Moment hierarchy for the spin-2 Heisenberg model on the Kekulé honeycomb lattice, J = (0.8, 1)

Spins 2 sit on the infinite Kekulé honeycomb lattice. Its 2D cell has six sites (A1 to A6), and A6(0,−1) is A6 shifted by (0,−1) cells. Each cell's nine bonds form two symmetry classes:
class 1, J₁ = 0.8: A1–A2, A1–A4, A2–A3, A3–A6, A4–A5, A5–A6 (making hexagons)
class 2, J₂ = 1: A1–A6(0,−1), A2–A5(1,−1), A3–A4(1,0) (making dimers)
H = Σ J Sᵢ·Sⱼ counts each bond once, with ħ = 1. Bound the ground-state energy per site, e.

Bounds and proved ranges are rounded outwards (lower ends down, upper ends up), and a tiny safety margin can shift even round values. Gaps and percentages come from the printed numbers.

Let c₁, c₂ be the means of ⟨S·S⟩ over each class. Then e = 0.8 c₁ + 0.5 c₂. Squares give a first bound. Their four-spin terms cancel by S×S = iS, and an unbonded pair is given its extreme S·S.
Let S be A1's spin, and L₁ the sum over A2, A4 and L₂ the spin of A6(0,−1). For U = −6S − 1.6 L₁ − 2L₂ + iS×(0.8 L₁ + L₂) and V = 12 + S·(0.8 L₁ + L₂),
  0 ≤ U†·U + V² = 360 + 44.8 S·L₁ + 55S·L₂ + 6.4 L₁² + 16L₁·L₂ + 10L₂².
On average S·L₁ = 2c₁, S·L₂ = c₂, L₁² ≤ 20, L₁·L₂ ≤ 8 and L₂² = 6, so 89.6 c₁ + 55c₂ ≥ −676.
Multiplying by 0.008929 gives e ≥ −6.03601 + R, with the remainder R = −0.00004 c₁ + 0.00891 c₂ (rounded away from zero). Since c₁ ≤ 4 and c₂ ≥ −6, R ≥ −0.05362. So e ≥ −6.0897.

Any state bounds e from above. These repeat a unit along the given cell vectors, perhaps with commuting or disjoint gates on top, so that interval arithmetic can evaluate them on the infinite lattice.
optimized unit | repeated by | e ≤
six unentangled spins | (1,0) (0,1) | −5.2 + 10⁻⁶
six spins with 9 commuting gates exp(−iθSᶻSᶻ), one a bond, in local axes | (1,0) (0,1) | −5.6569
one 6-site cluster | (1,0) (0,1) | −5.5741
one 6-site cluster joined by three 2-site gates | (1,0) (0,1) | −5.7431

The matrix ⟨P†Q⟩ over any list of operators is positive semidefinite in every state. A ground state averaged over symmetries keeps its energy, so entries can be equated under translations and 12 point operations, and many vanish or coincide by spin symmetries and time reversal. Optimizing over the remaining entries, or moments, is a semidefinite program, whose dual certificate is verified in interval arithmetic. The list is centred on A1, with 1 included, and reach is the sum of an operator's sites' distances from the centre, in bonds. For example, with A1, A2, A6(0,−1) as sites 0 to 2, the matrix's real part, summed over components, includes
P \ Q | S₀ | S₁ | S₂ | iS₀×S₁ | iS₀×S₂
S₀ | 6 | c₁ | c₂ | −c₁ | −c₂
S₁ | c₁ | 6 | ⟨S₁·S₂⟩ | c₁ | 0
S₂ | c₂ | ⟨S₁·S₂⟩ | 6 | 0 | c₂
iS₀×S₁ | −c₁ | c₁ | 0 | 36 − c₁ − ⟨(S₀·S₁)²⟩ | 6⟨S₁·S₂⟩ − Re⟨(S₀·S₁)(S₀·S₂)⟩
iS₀×S₂ | −c₂ | 0 | c₂ | 6⟨S₁·S₂⟩ − Re⟨(S₀·S₁)(S₀·S₂)⟩ | 36 − c₂ − ⟨(S₀·S₂)²⟩

rung | operators added (how many) | moments | e ≥ | relative gap to −5.7431 | uncertified c₁, c₂ | seconds
1 | Sᵢ to reach 1 (4) | 4 | −7.8001 | 36% | −6.00, −6.00 | <0.1
2 | Sᵢ to reach 7 (85) | 103 | −7.8001 | 36% | −6.00, −6.00 | <0.1
3 | Sᵢ·Sⱼ on bonds to reach 9 (57) | 199 | −7.8001 | 36% | −6.00, −6.00 | 0.1
4 | Sᵢ×Sⱼ on bonds to reach 7 (36) | 315 | −5.8498 | 1.9% | −4.41, −4.65 | 0.4
5 | rank-2 SᵢSⱼ on bonds to reach 7 (36) | 315 | −5.8498 | 1.9% | −4.41, −4.65 | 0.4
6 | products of spins two steps apart to reach 4 (81) | 869 | −5.8252 | 1.4% | −4.39, −4.63 | 1
7 | three-spin products to reach 3 (36) | 1341 | −5.8031 | 1.0% | −4.37, −4.61 | 2
8 | Sᵢ to reach 8 (109); Sᵢ·Sⱼ on bonds to reach 15 (144); Sᵢ×Sⱼ on bonds to reach 15 (144); rank-2 SᵢSⱼ on bonds to reach 15 (144); products of spins two steps apart to reach 10 (405); three-spin products to reach 8 (132) | 5481 | −5.7913 | 0.84% | −4.36, −4.60 | 110
Rank 2 is the symmetric traceless part of the tensor product, and pairs two steps apart get all three products. Three-spin products live on connected triples, as Sᵢ(Sⱼ·Sₖ) and Sᵢ·(Sⱼ×Sₖ). The levels of a two-arm star require 2c₁ ≥ −10, but rungs 1, 2 and 3 have −12.00, −12.00 and −12.00. Rung 4 has −8.82.

Starting from rung 7's −5.8031, each group of operators is either dropped or extended by one shell, and the extensions' gains were used to choose rung 8:
operators | e ≥ if dropped | next reach (how many) | moments | e ≥ if extended
Sᵢ | −5.8684 | 8 (109) | 1492 | −5.8004
Sᵢ·Sⱼ on bonds | −5.8117 | 11 (81) | 1434 | −5.8031
Sᵢ×Sⱼ on bonds | −5.8487 | 9 (57) | 1496 | −5.7996
rank-2 SᵢSⱼ on bonds | −5.8031 | 9 (57) | 1496 | −5.8031
products of spins two steps apart | −5.8158 | 6 (162) | 1725 | −5.8011
three-spin products | −5.8252 | 5 (48) | 1499 | −5.8023
Dropping Sᵢ costs most, 0.0653 or 109% of that rung's gap. Of the extensions that were run, that of Sᵢ×Sⱼ on bonds gains most, 0.0035 or 5.8% of that rung's gap.

Rung 8 raises the −6.0897 worked out above to −5.7913, with a separate certificate that isn't printed. So −5.7913 ≤ e ≤ −5.7431, which is 0.5431 to 0.5913 below the unentangled state's −5.2. Quantum Monte Carlo on 864 sites at temperature 1/20 gives an uncertified −5.7690 ± 0.0014, 46% of the way from the lower bound to the upper. Minimizing and maximizing a mean under rung 7 and e ≤ −5.7431 bounds it too.
symmetry-averaged mean | rung 8, uncertified | best trial state | proved range
c₁ | −4.362 | −4.327 | −4.581 to −4.071
c₂ | −4.604 | −4.562 | −4.972 to −4.157
S·S on A1–A3 (2 steps) | 3.588 | not run | 3.089 to 3.886
S·S on A1–A3(−1,0) (2 steps) | 3.651 | not run | 3.304 to 3.877
S·S on A1–A6 (3 steps) | −3.512 | not run | −4.148 to −2.708
S·S on A1–A2(−1,0) (3 steps) | −3.575 | not run | −4.023 to −3.018
S·S on A1–A1(1,0) (4 steps) | 3.392 | not run | not run

At other values of J₁, rung 7 and a state with commuting gates, its repeating unit and angles chosen afresh for each row, give these bounds, beside the rung's uncertified means:
J₁ | e ≥ | e ≤ | relative gap | c₁ | c₂ | S·S on A1–A3
0.2 | −3.3768 | −3.2262 | 4.7% | −3.29 | −5.44 | 2.65
0.4 | −4.1172 | −3.9927 | 3.1% | −3.98 | −5.05 | 3.29
0.6 | −4.9412 | −4.8106 | 2.7% | −4.23 | −4.80 | 3.50
1 | −6.6867 | −6.5202 | 2.6% | −4.46 | −4.46 | 3.65
1.2 | −7.5844 | −7.3942 | 2.6% | −4.52 | −4.33 | 3.68
1.6 | −9.4078 | −9.1615 | 2.7% | −4.59 | −4.12 | 3.71